Ising model on the breathing kagome lattice, with J₁, J₂, J₄ and Y

The infinite breathing kagome lattice has sites (0,0), (2,0), (0,2), repeated with periods (5,0) and (0,5), with metric R² = x² + xy + y². Each site has a spin σ = ±1, and H = Σ J σᵢσⱼ + Σ Y σᵢσⱼσₖσₗ, counting each pair once, with couplings labelled by symmetry class. Y acts on every image of the 4-site cluster (0,−3), (−3,0), (0,0), (2,0) (2 per site).

class | R² | example | pairs per site
1 | 4 | (0,0) to (2,0) | 1
2 | 9 | (−3,0) to (0,0) | 1
4 | 25 | (0,0) to (5,0) | 2

Bound the ground-state energy per site, E₀, for (J₁, J₂, J₄, Y) = (10, −7, −4, −1), (−4, 3, 3, −1), (4, −3, −1, −1) and (5, 4, 5, 3).

With spatial averages C = ⟨σᵢσⱼ⟩ and U = ⟨σᵢσⱼσₖσₗ⟩, the energy per site is E = J₁C₁ + J₂C₂ + 2J₄C₄ + 2YU. An inequality that holds in every state of a small cluster can be averaged over all the cluster's symmetry images. That makes it a linear constraint on these moments in any configuration, periodic or not. Below, a, b, c, … are the values on a cluster's sites, in order, and brackets give the classes of their pairs. Each step adds a constraint that the last optimum violates, and minimizes E again. The steps were picked from a wider search, with the final certificate known.

For (10, −7, −4, −1), E = 10C₁ − 7C₂ − 8C₄ − 2U. Term by term, E ≥ −27 at the moments (C₁, C₂, C₄, U) = (−1, 1, 1, 1).
On the straight row a (−3,0), b (0,0), c (2,0) [bc in class 1; ab in 2; ac in 4], ⟨(b+c−a)²⟩ = 3 + 2C₁ − 2C₂ − 2C₄ ≥ 1, as the sum is odd, so L₁ = 1 + C₁ − C₂ − C₄ ≥ 0. It was −2 at the last optimum; now linear programming gives E ≥ −13 at (−1, −1, 1, 1).
On the equilateral triangle a (0,0), b (2,0), c (0,2) [all pairs in class 1], (a+b+c)² ≥ 1 gives L₂ = 1 + 3C₁ ≥ 0. It was −2; now E ≥ −11 at (−1/3, −1/3, 1, 1).
On a (0,−3), b (−3,0), c (0,0), d (2,0), add these lines, whose means follow the arrows:
  ac → C₂
  −bd → −C₄
  −abcd → −U
Over 2⁴ states the least sum is −1, so L₃ = 1 + C₂ − C₄ − U ≥ 0. It was −4/3; now E ≥ −31/3 at (−1/3, 1/3, 1/3, 1).
On the sites of L₃, add:
  cd → C₁
  −ab → −C₂
  −abcd → −U
Over 2⁴ states the least sum is −1, so L₄ = 1 + C₁ − C₂ − U ≥ 0. It was −2/3; now E ≥ −29/3 at (−1/3, 1/9, 5/9, 5/9).
On a (0,−3), b (−3,0), c (0,0), d (2,0), e (0,2), add:
  cd + ce + de → 3C₁
  −ab → −C₂
  −(ae + bd) → −2C₄
  −(abcd + abce) → −2U
Over 2⁵ states the least sum is −2, so L₅ = 2 + 3C₁ − C₂ − 2C₄ − 2U ≥ 0. It was −4/3; now E ≥ −25/3 at (−1/3, 5/9, 1/9, 1/9).
The certificate is E + 25/3 = 6L₁ + (1/3)L₂ + L₅, in which no term is negative. From above, a search of periodic cells suggests σ = +1 only where x + y ≡ 0 mod 5 (3-site cell). Per cell 2 of 3, 2 of 3 and 0 of 6 pairs are antiparallel, and the moments are (−1/3, −1/3, 1, −1/3), so E₀ = −25/3.
Relative to the ordering energy (a uniformly random configuration’s energy minus this one’s), 25/3, the gap went 224%, 56%, 32%, 24%, 16%, 0, and dropping one constraint reopens it to 96% (L₁), 8.0% (L₂) or 16% (L₅).

For (−4, 3, 3, −1), E = −4C₁ + 3C₂ + 6C₄ − 2U. With L₁ to L₅, E ≥ −15 at (1, −1, −1, 1).
On (0,−3), (−3,0), (0,0) [all pairs in class 2], (a+b+c)² ≥ 1 gives L₆ = 1 + 3C₂ ≥ 0. It was −2; now E ≥ −13 at (1, −1/3, −1, 1).
On the sites of L₁, (a−b+c)² ≥ 1 gives L₇ = 1 − C₁ − C₂ + C₄ ≥ 0. It was −2/3; now E ≥ −31/3 at (1/3, −1/3, −1, 1).
On a (0,2), b (2,0), c (−3,0), d (0,−3) [ab in 1; cd in 2; bc, da in 4], one of a = b, b ≠ c, c ≠ d, d ≠ a must fail. Their failure rates obey (1 − C₁)/2 + 2(1 + C₄)/2 + (1 + C₂)/2 ≥ 1, or L₈ = 2 − C₁ + C₂ + 2C₄ ≥ 0. It was −2/3; now E ≥ −9 at (1, −1/3, −1/3, 1).
On the sites of L₃, add:
  −cd → −C₁
  ab → C₂
  −abcd → −U
Over 2⁴ states the least sum is −1, so L₉ = 1 − C₁ + C₂ − U ≥ 0. It was −4/3; now E ≥ −8 at (0, 0, −1, 1).
On the sites of L₃, add:
  −ac → −C₂
  bd → C₄
  −abcd → −U
Over 2⁴ states the least sum is −1, so L₁₀ = 1 − C₂ + C₄ − U ≥ 0. It was −1; now E ≥ −51/7 at (3/7, −1/7, −5/7, 3/7).
On the sites of L₅, add:
  −(cd + ce) − 2de → −4C₁
  2ab − 2(ac + bc) → −2C₂
  2(ae + bd) → 4C₄
  −(abcd + abce) → −2U
Over 2⁵ states the least sum is −4, so L₁₁ = 2 − 2C₁ − C₂ + 2C₄ − U ≥ 0. It was −4/7; now E ≥ −65/9 at (1/9, −1/3, −7/9, 5/9).
On a (2,−5), b (5,−5), c (0,−3), d (5,−3), e (−3,0), f (0,0), g (2,0), k (5,0), add:
  2fg − (ac + bd) → 0, in class 1
  2(ef + gk) → 4C₂
  3(eg + fk) + ae + bk → 8C₄
  cg + df − (af + bg) → 0, in a further class 3, with R² = 19
  2(ck + de) − 2(ak + be) → 0, in a further class 6, with R² = 49
  −(acef + bdgk + cefg + dfgk) → −4U
Over 2⁸ states the least sum is −8, so L₁₂ = 2 + C₂ + 2C₄ − U ≥ 0. It was −4/9; now E ≥ −7 at (1/3, −1/3, −2/3, 1/3).
The certificate is E + 7 = 2L₈ + L₉ + (1/2)L₁₁ + (1/2)L₁₂. Take σ = −1 only at (0,0), (2,0), (0,2), (5,2), (2,5), with periods (10,0), (0,10) (12-site cell). Per cell 4 of 12, 8 of 12 and 20 of 24 pairs are antiparallel, which matches the optimum, so E₀ = −7.
Relative to the ordering energy, 7, the gap went 114%, 86%, 48%, 29%, 14%, 4.1%, 3.2%, 0, and dropping one constraint reopens it to 9.5% (L₈), 4.1% (L₁₁) or 3.2% (L₁₂). Dropping just L₉ costs nothing. In this structure (5,0) and (0,5) and their periodic copies can each change at no cost, and no two share a term, so the residual entropy is at least (1/6) ln 2 per site.

For (4, −3, −1, −1), E = 4C₁ − 3C₂ − 2C₄ − 2U. With L₁ to L₁₂, E ≥ −31/9 at (−1/3, 5/9, 1/9, 1/9).
On a (5,−3), b (0,0), c (2,0), d (5,0), e (7,0), f (0,2), g (5,2), k (0,5), add:
  3cf + 2(de + dg) + bc + bf + eg → 10C₁
  −ad − 2fk − 4ac → −7C₂
  −(af + ag + bk) − 2ce → −5C₄
  ae + gk − 2ck → 0, in class 3
  dk − fg → 0, in a further class 4′, with R² = 25
  ek − ef → 0, in a further class 5, with R² = 39
  −(abcd + acdf) − 2(acde + acdg) → −6U
Over 2⁸ states the least sum is −8, so L₁₃ = 8 + 10C₁ − 7C₂ − 5C₄ − 6U ≥ 0. It was −4/9; now E ≥ −10/3 at (−1/3, 2/3, 0, 0).
The certificate is E + 10/3 = (3/4)L₁ + (1/12)L₂ + (1/2)L₄ + (1/4)L₁₃. Take σ = −1 only where 3x − y ≡ 0, 1, 5, 8, 11, 13, 16, 20, 23, 25, 28, 36 mod 40 (24-site cell). Per cell 16 of 24, 4 of 24 and 24 of 48 pairs are antiparallel, which matches the optimum, so E₀ = −10/3.
Relative to the ordering energy, 10/3, the gap went 3.3%, 0, and dropping one constraint reopens it to 14% (L₁), 5.0% (L₂), 2.0% (L₄) or 3.3% (L₁₃). For general couplings the multipliers are (2J₄ + 10Y − 5J₂)/4 on L₁, (4J₁ + J₂ + 6J₄ + 6Y)/12 on L₂, (6J₄ + 2Y − 3J₂)/2 on L₄ and (J₂ − 2J₄ − 2Y)/4 on L₁₃. Varying J₂ alone, the proof holds for −4 ≤ J₂ ≤ −8/3. Below −4 the structure is beaten by σ = −1 only where y ≡ 0, 7 mod 10 (6-site cell), with moments (−1/3, 1, −1/3, −1/3).

For (5, 4, 5, 3), E = 5C₁ + 4C₂ + 10C₄ + 6U. With L₁ to L₁₃, E ≥ −19 at (−1/3, −1/3, −1, −1).
On the sites of L₁, (a+b+c)² ≥ 1 gives L₁₄ = 1 + C₁ + C₂ + C₄ ≥ 0. It was −2/3; now E ≥ −49/3 at (−1/3, 1/3, −1, −1).
On a (0,−3), b (−3,0), c (2,0), d (0,2) [cd in 1; ab in 2; bc, da in 4], one of a = b, b ≠ c, c ≠ d, d ≠ a must fail. Their failure rates obey (1 − C₂)/2 + 2(1 + C₄)/2 + (1 + C₁)/2 ≥ 1, or L₁₅ = 2 + C₁ − C₂ + 2C₄ ≥ 0. It was −2/3; now E ≥ −16 at (0, 0, −1, −1).
On the sites of L₃, add:
  ac → C₂
  bd → C₄
  abcd → U
Over 2⁴ states the least sum is −1, so L₁₆ = 1 + C₂ + C₄ + U ≥ 0. It was −1; now E ≥ −11 at (−1/3, 1/9, −7/9, −1/3).
On a (0,−3), b (−5,0), c (−3,0), d (0,0), e (2,0), f (0,2), g (−5,5), add:
  de + df + ef → 3C₁
  ac → C₂
  bd + bg → 2C₄
  bf − eg → 0, in class 5
  abcd + acde + acdf → 3U
Over 2⁷ states the least sum is −3, so L₁₇ = 3 + 3C₁ + C₂ + 2C₄ + 3U ≥ 0. It was −4/9; now E ≥ −139/13 at (−3/13, 1/13, −11/13, −3/13).
On the sites of L₁₃, add:
  2(bf + cf + dg + eg) + bc + de → 10C₁
  2(ac + ad + cd + fk) → 8C₂
  4bk + 3(bd + ce) + 2(af + ag) → 14C₄
  ab + ae − 2gk → 0, in class 3
  2(bg + ef) − 4ek → 0, in class 5
  3(abcd + acde) + 2(acdf + acdg) → 10U
Over 2⁸ states the least sum is −14, so L₁₈ = 7 + 5C₁ + 4C₂ + 7C₄ + 5U ≥ 0. It was −12/13; now E ≥ −10 at (0, 0, −1, 0).
The certificate is E + 10 = (5/4)L₁₅ + (9/4)L₁₆ + (3/4)L₁₈. Take σ = −1 only at (−3,0), (0,0), (0,2), (5,2), (−3,5), (5,5), with periods (10,0), (0,10) (12-site cell). Per cell 6 of 12, 6 of 12 and 24 of 24 pairs are antiparallel, which matches the optimum, so E₀ = −10.
Relative to the ordering energy, 10, the gap went 90%, 63%, 60%, 10%, 6.9%, 0, and dropping one constraint reopens it to 6.9% (L₁₈). Dropping just L₁₅ or L₁₆ costs nothing. The simpler choice of σ = −1 only where x − y ≡ 0, 7, 8 mod 15 (9-site cell) has moments (−1/3, −1/3, −1/3, −1/3), so the certificate's nonzero term is L₁₅ = 4/3, and it lies (5/4)·(4/3) = 5/3 above the lower bound.

The searches whose results were kept took 0.6 s.